Stark shift of HSNa at 80 kV/cm

Treat HSNa as a rigid rotor with principal axes a, b and c, ignoring nuclear spin. Its calculated dipole (B3LYP/def2-TZVPPD) is 8.13 D along the a axis and 0.44 D along the b axis. With no angular momentum about the field, a state is a function of the field's direction n = (x, y, z) in the frame (a, b, c). In GHz, with its rounded rotational constants, a coupling of 0.5034 per D·kV/cm and L = −i n×∇ on the unit sphere,

H = 287.9 L_x² + 6.039 L_y² + 5.915 L_z² − 327x − 18y.

Bound its lowest eigenvalue E, and how well 80 kV/cm orients the dipole. All claims are about this model, not about experiment.

Bounds, including derived ones and any figure marked "at least", are rounded outwards (lower ones down, upper ones up), and the field term's minimum is rounded down. Gaps and percentages come from the printed bounds.

The field term alone gives E ≥ −327.496. To use the kinetic energy, take Barta's bound E ≥ min Hψ/ψ with ψ = exp(k·n). The linear part of this local energy is (11.954k_x − 327)x + (293.815k_y − 18)y, when k_z = 0, and the rest is −287.9(n×k)_x² − 6.039(n×k)_y² − 5.915(n×k)_z². Cancelling the linear part, with k ≈ (27.4, 0.0613, 0), proves E ≥ −4520, worse than before. The better choice k = (4.94, 0.05, 0) has

Hψ/ψ ≈ −267.947x − 3.309y − 0.015x² + 2.922xy − 144.347y² − 148.093z².

Add 148.1(x² + y² + z² − 1), which is zero, and complete the squares:

148.1(x + 0.009866y − 0.9047)² + 3.738(y − 0.08904)² + 0.00691z² − 269.336.

Done in exact fractions, this gives E ≥ −269.34.

From above, k = (5.2, 0.05, 0) has |⟨n⟩| = coth 2|k| − 1/(2|k|) = 0.90385060, with |k| = 5.2002404, and energy (0.90385060/5.2002404)(5.977·5.2² + 146.9075·0.05² − 327·5.2 − 18·0.05). Hence E ≤ −267.547.

For a convergent ladder, keep the spherical harmonics up to J, and within the rest replace the field term by its minimum, about −327.496. That lowers H and leaves only shell J + 1 coupled; higher shells lie above 5.915(J + 2)(J + 3) − 327.496. At J = 0 the coupled levels solve E = −327²/[3(−315.5 − E)] − 18²/[3(−33.7 − E)], the rest of shell 1 lies at −33.6, and the bound is the least of all these.

J | lower | Ritz (upper) | gap/|E| | time
0 | −404 | 0 | 151% | 8 ms
1 | −386 | −183 | 76% | 6 ms
2 | −354 | −240 | 43% | 7 ms
3 | −314 | −259 | 21% | 9 ms
4 | −278 | −265 | 4.9% | 7 ms
5 | −268.24 | −267.31 | 0.35% | 10 ms
6 | −267.627 | −267.557 | 0.026% | 10 ms
7 | −267.5891 | −267.5848 | 0.0016% | 10 ms
8 | −267.58715 | −267.58694 | 7.8×10⁻⁵% | 20 ms
9 | −267.58707 | −267.58706 | 3.7×10⁻⁶% | 20 ms

So the exponentials miss E by 0.66% from below and 0.015% from above, and the ladder passes them at J = 5 and J = 6. Second-order perturbation theory, −(327²/11.954 + 18²/293.815)/3 = −2982, is too low by at least 2700. Harmonic libration about the field, with quanta 62.24 and 67.18, gives half their sum less 327.496, or −262.8, too high by at least 4.7. Taken alone, the dipole along a gives [−267.51, −267.50] and the dipole along b gives [−0.36794, −0.36793]; their sum is too low by at least 0.28.

E is concave in the field, and its slope against the relative field is −√(327² + 18²)⟨cos⟩, for the angle between dipole and field. At 79.2 and 80.8 kV/cm it is at least −264.6295 and −270.5463, against at most −267.587 midway. So (−264.6295 + 267.587)/0.01 ≤ √(327² + 18²)⟨cos⟩ ≤ (−267.587 + 270.5463)/0.01, and for HSNa ⟨cos⟩ lies in [0.90306, 0.90362]. The last Ritz state has ⟨n⟩ = (0.904, 0.009, 0), uncertified, for a dipole along (0.998, 0.055, 0). The next eigenvalue of this H, 11.954 above E without a field, lies in [−149.0208, −149.0194] by the last row's matrices, which is 118.566 to 118.568 above it.

Gaps and ratios use the printed bounds unless stated. Intermediate decimals and uncertified values are each rounded from full precision. The comparisons with E use the table's best bounds, which are tighter than the worked exponentials'.